At which order in the interaction does each density-matrix bound fail? H₂BCHNH with C–H2 at 1.9 Å, (8e, 8o)

The model geometry is Cs, with these bond lengths in Å: C–N 1.28; B–C 1.56; N–H1 1.03; C–H2 1.10; B–H3, B–H4 1.20. Angles: N–C–B 123°, H2–C–B 121°, H3–B–C 120°, H1–N–C 112°. Dihedrals: N–C–B–H3 88°, H1–N–C–B 0°, H2–C–B–H3 −92°. From there C–H2 is set to 1.9 Å, the pieces moving rigidly. H is the Coulomb Hamiltonian of 8 electrons in the 8 active orbitals of a ¹A′ CASSCF/cc-pVDZ solution, with 7 inner orbitals (6 a′, 1 a″) kept full. The orbitals listed are the canonical Hartree–Fock orbitals of this H. This finite model is defined by its integrals in double precision, and its lower bounds say nothing about the continuum.

Orbitals (Cs labels; main atomic weights):
1 (a′): σ(C–N); N 2p 53%, C 2p 32%
2 (a′): σ(N–H1); N 2p 53%, H1 1s 28%
3 (a″): π(C–N); N 2p 58%, C 2p 41%
4 (a′): σ(C–H2); H2 1s 51%, C 2p 30%
5 (a′): σ*(C–H2); H2 1s 48%, C 2p 35%
6 (a″): π*(C–N); C 2p 55%, N 2p 41%
7 (a′): σ*(N–H1); H1 1s 51%, N 2p 28%
8 (a′): σ*(C–N); N 2p 31%, C 2p 29%, C 2s 21%

The determinant Φ with occupations |22220000⟩ lies at −119.1513 hartree. E is H's lowest singlet eigenvalue, in millihartree (mEh) from there, and −E will be called the correlation energy. Now let F be Φ's Fock operator and H(λ) = F + λ(H − F), with integrals again in double precision. E(λ) is its lowest singlet eigenvalue minus ⟨Φ|H(λ)|Φ⟩. How do the lower bounds on E(λ)/λ² depend on λ?

Energy bounds are rounded outwards (lower ones down, upper ones up). The gaps and percentages that follow come from the printed numbers.

⟨H⟩ is linear in the one- and two-electron density matrices (the moments), so its minimum under conditions that every state obeys is a lower bound, here certified in interval arithmetic. The minimizing moments are called the optimum. With annihilators a, occupations n = a†a and their total N, ⟨B†B⟩ ≥ 0 for any linear combination B of monomials aa (D), a†a† (Q) or a†a (G). For aaa (T1) or a†aa (T2), the three-electron terms cancel in ⟨B†B + BB†⟩ ≥ 0. The moments are spin-invariant, and obey the sum rules ⟨X(N − 8)⟩ = ⟨XS_z⟩ = 0 for X = 1 or a†a.

The orbital energies are −830, −708, −458, −390, 136, 278, 672, 922 mEh. As λ → 0, E/λ² tends to the MP2 energy. In it, moving electrons i,j → a,b gives −c(x² + y² − xy)/Δ, with the repulsion integrals x = (i,a|j,b) and y = (i,b|j,a), the rise Δ in orbital energies, and c = 1, 2 or 4 orderings of the indices. The largest terms are:
4,4 → 5,5: (4,5|4,5) = 154, so −154²/1052 = −22.5
1,3 → 6,8: (1,6|3,8) = −22 and (1,8|3,6) = −126, so −4×(22² + 126² − 22×126)/2488 = −21.8
3,3 → 6,6: (3,6|3,6) = 164, so −164²/1472 = −18.3
2,2 → 7,7: (2,7|2,7) = 144, so −144²/2760 = −7.5
1,1 → 8,8: (1,8|1,8) = 159, so −159²/3504 = −7.2
2,3 → 6,7: (2,6|3,7) = −11 and (2,7|3,6) = −64, so −4×(11² + 64² − 11×64)/2116 = −6.6
1,2 → 7,8: (1,7|2,8) = 4 and (1,8|2,7) = 64, so −4×(4² + 64² − 4×64)/3132 = −4.9
From unrounded integrals, all terms add up to −112.04 (uncertified).

Bounds on E/λ², from above by the numerically exact full-CI state Ψ, with each gap as a share of that correlation energy. Pauli caps each spin orbital at one electron, and – was not solved.
λ | weight of Φ | upper | D+Pauli | DQ | DG | DQG | DQG+T1 | DQG+T1+T2
1/32 | 0.99994 | −112.722 | −39676 (35098%) | −564 (400%) | −123.63 (9.7%) | −119.42 (5.9%) | −113.943 (1.1%) | –
1/16 | 0.99974 | −113.420 | −20472 (17950%) | −565 (398%) | −124.43 (9.7%) | −120.19 (6.0%) | −114.638 (1.1%) | –
1/8 | 0.9989 | −114.8779 | −10880 (9371%) | −566 (393%) | −126.11 (9.8%) | −121.83 (6.1%) | −116.105 (1.1%) | −114.8799 (0.0017%)
1/4 | 0.9954 | −118.0694 | −6171 (5127%) | −572 (384%) | −129.83 (10%) | −125.47 (6.3%) | −119.372 (1.1%) | −118.0810 (0.0098%)
1/2 | 0.9782 | −125.8105 | −3984 (3067%) | −591 (370%) | −139.00 (10%) | −134.52 (6.9%) | −127.553 (1.4%) | −125.8856 (0.060%)
1 | 0.863 | −149.783 | −2935 (1860%) | −1089 (627%) | −167.72 (12%) | −163.14 (8.9%) | −153.86 (2.7%) | −150.349 (0.38%)
2 | 0.108 | −261.560 | −2069 (691%) | −1617 (518%) | −284.2 (8.7%) | −279.63 (6.9%) | −268.46 (2.6%) | −263.485 (0.74%)
−1/2 | 0.9872 | −103.3621 | −5899 (5607%) | −574 (455%) | −113.75 (10%) | −109.96 (6.4%) | −105.252 (1.8%) | −103.4043 (0.041%)
−1 | 0.955 | −97.810 | −3618 (3599%) | −657 (572%) | −110.13 (13%) | −106.74 (9.1%) | −101.61 (3.9%) | −98.174 (0.37%)
seconds at λ = 1 | – | – | 0.1 | 0.2 | 0.2 | 0.4 | 0.7 | 4.4

If a gap in E goes as λᵖ, then doubling λ multiplies the gap in E/λ² by 2ᵖ⁻².
conditions | λ | p
D+Pauli | 1/32 to 1/16 | 2 + log₂(20358.58/39563.278) = 1.0
DQ | 1/32 to 1/16 | 2 + log₂(451.58/451.278) = 2.0
DG | 1/32 to 1/16 | 2 + log₂(11.01/10.908) = 2.0
DQG | 1/32 to 1/16 | 2 + log₂(6.77/6.698) = 2.0
DQG+T1 | 1/32 to 1/16 | 2 + log₂(1.218/1.221) = 2.0
DQG+T1+T2 | 1/8 to 1/4 | 2 + log₂(0.0116/0.0020) = 4.5
To judge by these couplings: D+Pauli fails already at first order; DQ, DG, DQG and DQG+T1 get the second-order (MP2) term wrong; DQG+T1+T2 has an error that falls much faster than λ².

An eigenvalue is the least value of a condition's mean square over B with coefficients of norm 1. These are uncertified, like the moments below (– if above −10⁻⁵).
λ | 1/8 | 1/4 | 1/2 | 1 | 2 | −1/2 | −1
G at the DQ optimum | −0.029 | −0.11 | −0.36 | −2.6 | −3.0 | −0.37 | −1.2
T1 at the DQG optimum | −0.00009 | −0.00037 | −0.0017 | −0.011 | −0.13 | −0.0010 | −0.0042
T2 at the DQG optimum | −0.00016 | −0.00071 | −0.0034 | −0.016 | −0.19 | −0.0022 | −0.0080

At λ = 1/4, the DQ optimum violates G, for example on orbitals 4 [σ(C–H2)] and 5 [σ*(C–H2)]. Take B₁ = a†₅↓a₄↓ and B₂ = a†₄↑a₅↑.
rounded mean of | Ψ | DQ
B₁†B₁ = n₄↓(1−n₅↓) = n₄↓ − n₄↓n₅↓ | 0.998 | 0.991
B₂†B₂ = (1−n₄↑)n₅↑ = n₅↑ − n₄↑n₅↑ | 0.002 | 0.000
B₁†B₂ = a†₄↓a₅↓a†₄↑a₅↑ = a†₄↑a†₄↓a₅↓a₅↑ | −0.042 | −0.090
In the last column B₂ has a mean square of about zero, which by Cauchy–Schwarz leaves no room for such a cross term. For B = B₁ + 7B₂, ⟨B†B⟩ = 0.991 + 49×0.000 − 14×0.090 = −0.269, against 0.508 in Ψ.

At λ = 1/4, the DQG optimum violates T1, for example on orbitals 3 [π(C–N)], 4 [σ(C–H2)] and 6 [π*(C–N)]. For B = a₆↑a₄↓a₃↑ (braces are anticommutators), {B†, B} = n₃↑n₄↓n₆↑ + (1−n₃↑)(1−n₄↓)(1−n₆↑) = 1 − n₃↑ − n₄↓ − n₆↑ + n₃↑n₄↓ + n₃↑n₆↑ + n₄↓n₆↑ has the mean 0.00003 in Ψ, but −0.00009 in that optimum.

At λ = 1/4, the DQG optimum violates T2, for example on orbitals 2 [σ(N–H1)], 3 [π(C–N)], 5 [σ*(C–H2)] and 6 [π*(C–N)]. Take B₁ = a†₅↓a₆↓a₂↑ and B₂ = a†₅↓a₅↑a₃↓.
rounded mean of | Ψ | DQG
{B₁†, B₁} = n₂↑(1−n₅↓)n₆↓ + (1−n₂↑)n₅↓(1−n₆↓) = n₅↓ − n₂↑n₅↓ + n₂↑n₆↓ − n₅↓n₆↓ | 0.00136 | 0.00128
{B₂†, B₂} = n₃↓n₅↑(1−n₅↓) + (1−n₃↓)(1−n₅↑)n₅↓ | 0.00012 | −0.00003
{B₁†, B₂} = [(1−n₅↓) + n₅↓]a†₂↑a†₆↓a₅↑a₃↓ = a†₂↑a†₆↓a₅↑a₃↓ | −0.00027 | −0.00036
The last column's −0.00003 for B₂ is already impossible, and the cross term makes it worse. For B = B₁ + 3B₂, ⟨B†B + BB†⟩ = 0.00128 − 9×0.00003 − 6×0.00036 = −0.00115, against 0.00082 in Ψ.

At λ = 2, the DQ optimum violates G, for example on orbitals 2 [σ(N–H1)], 3 [π(C–N)], 5 [σ*(C–H2)] and 6 [π*(C–N)]. Take B₁ = a†₅↓a₆↓ and B₂ = a†₂↑a₃↑.
rounded mean of | Ψ | DQ
B₁†B₁ = (1−n₅↓)n₆↓ = n₆↓ − n₅↓n₆↓ | 0.254 | 0.081
B₂†B₂ = (1−n₂↑)n₃↑ = n₃↑ − n₂↑n₃↑ | 0.110 | −0.133
B₁†B₂ = a†₆↓a₅↓a†₂↑a₃↑ = a†₂↑a†₆↓a₅↓a₃↑ | −0.053 | −0.561
The last column's −0.133 for B₂ is already impossible, and the cross term makes it worse. For B = B₁ + B₂, ⟨B†B⟩ = 0.081 − 0.133 − 2×0.561 = −1.174, against 0.258 in Ψ.

At λ = −1, the DG optimum violates Q, for example on orbitals 2 [σ(N–H1)], 4 [σ(C–H2)] and 5 [σ*(C–H2)]. Take B₁ = a†₅↑a†₅↓, B₂ = a†₄↑a†₄↓ and B₃ = a†₂↑a†₂↓.
rounded mean of | Ψ | DG
B₁†B₁ = (1−n₅↑)(1−n₅↓) = 1 − n₅↑ − n₅↓ + n₅↑n₅↓ | 0.9832 | 0.9805
B₂†B₂ = (1−n₄↑)(1−n₄↓) = 1 − n₄↑ − n₄↓ + n₄↑n₄↓ | 0.0095 | 0.0121
B₃†B₃ = (1−n₂↑)(1−n₂↓) = 1 − n₂↑ − n₂↓ + n₂↑n₂↓ | 0.0034 | 0.0047
B₁†B₂ = a₅↓a₅↑a†₄↑a†₄↓ = a†₄↑a†₄↓a₅↓a₅↑ | 0.0954 | 0.1072
B₁†B₃ = a₅↓a₅↑a†₂↑a†₂↓ = a†₂↑a†₂↓a₅↓a₅↑ | 0.0317 | 0.0509
B₂†B₃ = a₄↓a₄↑a†₂↑a†₂↓ = a†₂↑a†₂↓a₄↓a₄↑ | 0.0036 | −0.0011
For B = B₁ − 5B₂ − 4B₃, the last column gives ⟨B†B⟩ = 0.9805 + 25×0.0121 + 16×0.0047 − 10×0.1072 − 8×0.0509 − 40×0.0011 = −0.1650, against 0.2115 in Ψ.

The DQ gap is 52 times the DG gap with repulsion (λ = 1), and 45 times it with attraction (λ = −1).